The Neumann gap of a polyomino of 18 squares

· · · · A · ·
· · · · B C ·
D · E F G H I
J K L M N O P
· Q · · R · ·

With ∂ψ/∂n = 0 on the boundary of these 18 unit squares, the continuum −∇² has λ₁ = 0. Bound λ₂. Where is its eigenfunction steepest?

Bounds are rounded outwards (lower ones down, upper ones up). Widths come from the printed bounds.

Let m be the mean of ψ on a square. Over adjacent pairs, Σ(m − m′)² ≤ ∫|∇ψ|², and the variance within the squares is at most ∫|∇ψ|²/π². Adding the variances between and within them gives 1/λ₂ ≤ 1/a + 1/π², where a is the gap of the squares' graph Laplacian.

Dropping CH, EL, FM, HO and IP leaves a tree. Join every pair of squares by its path. By Cauchy–Schwarz, 18/a is at most the largest total length of the paths through one link.

link | smaller side | sizes | each side's summed distances to it | total length
GN | ABCEFGHI | 8, 10 | 11, 23 | 8×10 + 10×11 + 8×23 = 374
MN | DJKLMQ | 6, 12 | 13, 23 | 6×12 + 12×13 + 6×23 = 366
LM | DJKLQ | 5, 13 | 8, 35 | 5×13 + 13×8 + 5×35 = 344
KL | DJKQ | 4, 14 | 4, 48 | 4×14 + 14×4 + 4×48 = 304
BG | ABC | 3, 15 | 2, 39 | 3×15 + 15×2 + 3×39 = 192
JK | DJ | 2, 16 | 1, 63 | 2×16 + 16×1 + 2×63 = 174
FG | EF | 2, 16 | 1, 41 | 2×16 + 16×1 + 2×41 = 130
GH | HI | 2, 16 | 1, 41 | 2×16 + 16×1 + 2×41 = 130
NO | OP | 2, 16 | 1, 39 | 2×16 + 16×1 + 2×39 = 126
DJ | D | 1, 17 | 0, 79 | 17 + 79 = 96
KQ | Q | 1, 17 | 0, 65 | 17 + 65 = 82
EF | E | 1, 17 | 0, 57 | 17 + 57 = 74
HI | I | 1, 17 | 0, 57 | 17 + 57 = 74
AB | A | 1, 17 | 0, 55 | 17 + 55 = 72
BC | C | 1, 17 | 0, 55 | 17 + 55 = 72
OP | P | 1, 17 | 0, 55 | 17 + 55 = 72
NR | R | 1, 17 | 0, 41 | 17 + 41 = 58

So a ≥ 9/187 and λ₂ ≥ 0.0478. The full Laplacian has the diagonal (1, 3, 2, 1, 2, 3, 4, 4, 2, 2, 3, 3, 3, 4, 3, 2, 1, 1). With 0.12 taken off it, the pivots are 0.880, 1.74, 1.31, 0.880, 1.88, 2.35, 2.63, 2.33, 1.45, 0.744, 1.54, 1.55, 1.30, 1.95, 1.13, −0.889, 0.181, 0.032. Only P's is negative, so a > 0.12 and λ₂ ≥ 0.118. From above, try a bilinear ψ with these corner values:

  ·   ·   ·   · −11 −11   ·   ·
  ·   ·   ·   · −10 −10 −10   ·
 23  23   5   2  −5  −9 −10 −11
 22  20   9   3  −3  −8 −10 −11
 21  18  14   4  −4  −7 −10 −11
  ·  17  18   ·  −6  −6   ·   ·

Summed from A to R, ∫|∇ψ|² = (6 + 94 + 4 + 34 + 168 + 268 + 136 + 16 + 6 + 52 + 400 + 454 + 298 + 100 + 40 + 6 + 52 + 24)/6 = 1079/3, ∫ψ² = (3972 + 2644 + 3424 + 17440 + 894 + 154 + 1474 + 3088 + 3972 + 14788 + 8560 + 2248 + 148 + 1138 + 2776 + 3972 + 10120 + 1200)/36 = 20503/9 and ∫ψ = 1/2. Without its mean, ψ gives λ₂ ≤ 0.158. On triangles of diameter h, Crouzeix–Raviart elements with Liu's correction, and conforming linear ones, give these lower and upper bounds:

h | edges | lower | upper | width/upper | time
1 | 122 | 0.128 | 0.161 | 20% | 10 ms
1/2 | 460 | 0.137 | 0.151 | 9.3% | 20 ms
1/4 | 1784 | 0.1413 | 0.1464 | 3.5% | 40 ms
1/8 | 7024 | 0.1428 | 0.1449 | 1.4% | 0.3 s (also bounding λ₃ to λ₆)

As the last mesh also gives λ₃ ≥ 0.558, the level is simple. An accurate trial state spends these percentages of its kinetic energy in each square, uncertified:

 ·  ·  ·  · <1  ·  ·
 ·  ·  ·  ·  3 <1  ·
 2  ·  8 11  6  1 <1
 4 19 23 13  5  2 <1
 ·  2  ·  ·  1  ·  ·

K, L and M take 55% of it, on 17% of the area.